A one-dimensional cluster A₂B₂ with contact forces

The real line holds two bosons A of mass 1 and two bosons B of mass 2. H = Σpᵢ²/2mᵢ + Σgᵢⱼδ(xᵢ − xⱼ) over six pairs (ħ = 1), where g(AA) = 1, g(AB) = −4 and g(BB) = −1. Is A₂B₂ stable, and where is the bottom E of its spectrum?

Decimal bounds, including those on the margin of stability, are rounded outwards (lower ones down, upper ones up). Percentages come from the printed bounds.

A pair of reduced mass μ has the cusp exp(−κ|x|), with κ = −μg: κ(AA) = −1 × 1/2 = −1/2, κ(AB) = 4 × 2/3 = 8/3 and κ(BB) = 1 × 1 = 1. So AB is bound at −½ × 8/3 × 4 = −16/3 and B₂ is bound at −½ × 1 × 1 = −1/2.

Hall–Post: the internal kinetic energy is the sum of the pairs' relative ones with weights (mᵢ + mⱼ)/6, and each weight divides that pair's energy. Dropping the AA repulsion leaves E ≥ −4 × (16/3)/(1/2) − (1/2)/(2/3) = −521/12 ≥ −43.4167.

Barta: E is at least the least Hψ/ψ of any positive ψ. The product ψ of the six cusps cancels every δ, and decays in each gap at the rate a = Σκ of the pairs spanning it. With vᵢ = −∂ᵢ ln ψ/mᵢ, the four orderings up to reflection have
ordering | a | v | Hψ/ψ = −Σ½mv² | probability, rounded to sum to 1
AABB | 29/6, 32/3, 19/3 | −29/6, −35/6, 13/6, 19/6 | −841/72 − 1225/72 − 169/36 − 361/36 = −521/12 | 0.2117
ABAB | 29/6, 35/6, 19/3 | −29/6, −1/2, −1/2, 19/6 | −841/72 − 1/4 − 1/8 − 361/36 = −265/12 | 0.3870
ABBA | 29/6, 35/6, 29/6 | −29/6, −1/2, 1/2, 29/6 | −841/72 − 1/4 − 1/4 − 841/72 = −859/36 | 0.2536
BAAB | 19/3, 35/6, 19/3 | −19/6, 1/2, −1/2, 19/6 | −361/36 − 1/8 − 1/8 − 361/36 = −731/36 | 0.1477
The least value, in AABB, proves E ≥ −521/12 ≥ −43.4167. The probabilities go as 1/Πa, halved for ABBA and BAAB with no separate mirror image, and averaging with their unrounded values gives E ≤ −26.7872.

The v need not be a gradient. Squaring ∂ᵢ + mᵢvᵢ proves E ≥ −max Σ½mv² whenever the separation speeds of two neighbours, before and after their exchange, add up to at least −2g: −2 for AA, 8 for AB and 2 for BB. The optimum rounds to this, with v reversed and negated in mirror images.
ordering | v | Σ½mv²
AABB | −3.75, −4.75, 1.62, 2.62 | 27.8013
ABAB | −5.07, −1.28, 0.35, 3.63 | 27.729
ABBA | −5.22, −0.5, 0.5, 5.22 | 27.7484
BAAB | −3.71, 0.5, −0.5, 3.71 | 27.7782
In ABAB, for instance, AB has 3.79 + 4.21 = 8 with BAAB, BA has 1.63 + 6.37 = 8 with AABB and AB has 3.28 + 4.72 = 8 with ABBA. Hence E ≥ −27.8013.

For an upper bound, let the rate in a gap depend freely on the two groups that it separates: a = 4.9 for A–AB₂, 6.6 for B–A₂B, 9.7 for A₂–B₂ and 6.6 for AB–AB.
ordering | probability | v | Σ½mv² | contacts Σga
AABB | 0.2497 | −4.9, −4.8, 1.55, 3.3 | 36.82 | 4.9 − 38.8 − 6.6 = −40.5
ABAB | 0.3670 | −4.9, −0.85, 0, 3.3 | 23.62 | −19.6 − 26.4 − 26.4 = −72.4
ABBA | 0.2471 | −4.9, −0.85, 0.85, 4.9 | 25.46 | −19.6 − 6.6 − 19.6 = −45.8
BAAB | 0.1362 | −3.3, 0, 0, 3.3 | 21.78 | −26.4 + 6.6 − 26.4 = −46.2
The unrounded entries give E ≤ −27.1751, and sums of 3, 8 and 24 such functions, with identical particles told apart and then symmetrized, give −27.2516, −27.3661 and −27.4055 (1.3 s).

Against E ≤ −27.4055, relative gaps are 58% for Hall–Post, 58% for Barta and 1.3% for the unrounded v, whose bound is −27.7615 (10 ms). Dropping the AA repulsion lowers that to −29.877. Uncertified, the optimum's multipliers (and the trial state) give probability 0.341 (0.368) to ABAB, 0.306 (0.271) to AABB and 0.237 (0.239) to ABBA, the trial state's three likeliest orderings, while ⟨δ⟩ is 1.95 (2.04) for AA, 3.40 (3.35) for AB and 3.08 (3.22) for BB.

The same bound on the fragments gives thresholds of at least −14.1450 for A + AB₂, −32/3 for AB + AB, at least −9.7979 for B + A₂B and −1/2 for A₂ + B₂. So A₂B₂ is stable, by at least 13.2605, or about 48% of |E|.